A biaxial molecular magnet of spin 7/2 in a tilted field: bounds from sums of squares

A giant spin has the anisotropy D S_z² + E′(S_x² − S_y²), with D = −1 and E′ = 0.3, so that z is its easy axis and x its hard one. The Zeeman field is (2, 0, 4). On the 8 states of S = 7/2, with [S_x, S_y] = iS_z,
H = 0.3 S_x² − 0.3 S_y² − S_z² − 2 S_x − 4 S_z.
Bound the lowest eigenvalue E.

Bounds are rounded outwards (lower ones down, upper ones up). Gaps and percentages come from the printed numbers, unless stated otherwise.

A coherent state along the unit vector n has ⟨S_x²⟩ = 10.5 n_x² + 1.75, so ⟨H⟩ = 3.15 n_x² − 3.15 n_y² − 10.5 n_z² − 7 n_x − 14 n_z − 1.75. At n = (0.17, 0, √0.9711), E ≤ −26.8417. At the unrounded minimum the curvatures of ⟨H⟩/S are 8.2581 and 11.636, so harmonic fluctuations would lower its −26.84177 by (√11.636 − √8.2581)²/4, to −26.91399 (uncertified). With m the projection on the unrounded best n, the states m = 5/2 and 3/2 lie 9.95 and 18.0 above m = 7/2, and |⟨7/2|H|3/2⟩| ≈ 1.29. Mixing m ≥ 3/2 gives E ≤ −26.93401 and m ≥ −1/2 gives E ≤ −26.93525.

Berezin–Lieb. H is an integral over coherent-state projectors, which resolve the identity, of a function found by S_x → 4.5 n_x and S_x² → 4.5·5 n_x² − 2.25. So E is at least that function's minimum on the sphere. The function is 6.75 n_x² − 6.75 n_y² − 22.5 n_z² − 9 n_x − 18 n_z + 2.25. Adding 31.5 (n² − 1) and completing squares, E ≥ 2.25 − 31.5 − 4.5²/38.25 − 9²/9 ≥ −38.7795.

Real squares. Adding 1.51 times the Casimir S_x² + S_y² + S_z² = 15.75 gives H + 23.7825 = 1.81 S_x² + 1.21 S_y² + 0.51 S_z² − 2 S_x − 4 S_z. Completing each square, E ≥ −23.7825 − 1²/1.81 − 2²/0.51 ≥ −32.1782. Equality would need the sharp values S_x ≈ 0.552, S_y = 0 and S_z ≈ 3.92, against ΔS_x ΔS_y ≥ |⟨S_z⟩|/2 ≈ 1.96.

Complex squares are positive too, and bring in the commutators:
A = 1.6851 S_x + 1.348 iS_y − 0.9745, A†A = 2.83956201 S_x² + 1.817104 S_y² − 3.2842599 S_x − 2.2715148 S_z + 0.94965025,
B = 0.3851 S_z − 0.051 iS_y − 1.326, B†B = 0.002601 S_y² + 0.14830201 S_z² − 0.0196401 S_x − 1.0212852 S_z + 1.758276.
With 1.3851 times the Casimir,
H + 21.815325 = 1.6851 S_x² + 1.0851 S_y² + 0.3851 S_z² − 2 S_x − 4 S_z = A†A/1.6851 + B†B/0.3851 + r S_y² − 0.9745²/1.6851 − 1.326²/0.3851,
where r = 1.0851 − 1.348²/1.6851 − 0.051²/0.3851 ≈ 9.9×10⁻⁶ > 0. So E ≥ −21.815325 − 0.9745²/1.6851 − 1.326²/0.3851 ≥ −26.9447.

Diagonalization gives E ≤ −26.935282, which is about 0.0935 below the best coherent state's −26.84177. Gaps are shares of that 0.0935. The ground state's unrounded moments give ⟨A†A/1.6851⟩ ≈ 0.00098, ⟨B†B/0.3851⟩ ≈ 0.0084 and ⟨r S_y²⟩ ≈ 2.1×10⁻⁵. The harmonic estimate is too high by 23%. The best sums of squares of polynomials of degree d in the spin give these bounds, beside the (uncertified) moments of their dual solutions. Each row has its own certificate, which isn't printed, so d = 1 can beat the rounded squares above.
d | operators | E ≥ | gap | ⟨S_x²⟩ | ⟨S_y²⟩ | ⟨S_z²⟩ | ⟨S_x⟩ | ⟨S_z⟩ | time
1 | 4 | −26.944623 | 10% | 1.71 | 2.15 | 11.89 | 0.58 | 3.44 | 20 ms
2 | 9 | −26.935287 | 0.0053% | 1.74 | 2.11 | 11.90 | 0.58 | 3.44 | 50 ms
exact | – | −26.935283 | – | 1.74 | 2.11 | 11.90 | 0.58 | 3.44 | –

For other spins, with the linear terms multiplied by S/3.5, the energy, that scale and each method's gap are below. The row S = 7/2 uses the figures above, and the others unrounded ones.
S | E ≤ | scale | Berezin–Lieb | real squares | d = 1 | d = 2
7/2 | −26.9352 | 0.0935 | 12668% | 5607% | 10% | 0.0053%
7 | −107.4293 | 0.185 | 12267% | 5737% | 5.3% | ≤0.01%
14 | −429.1185 | 0.368 | 12055% | 5802% | 2.7% | ≤0.01%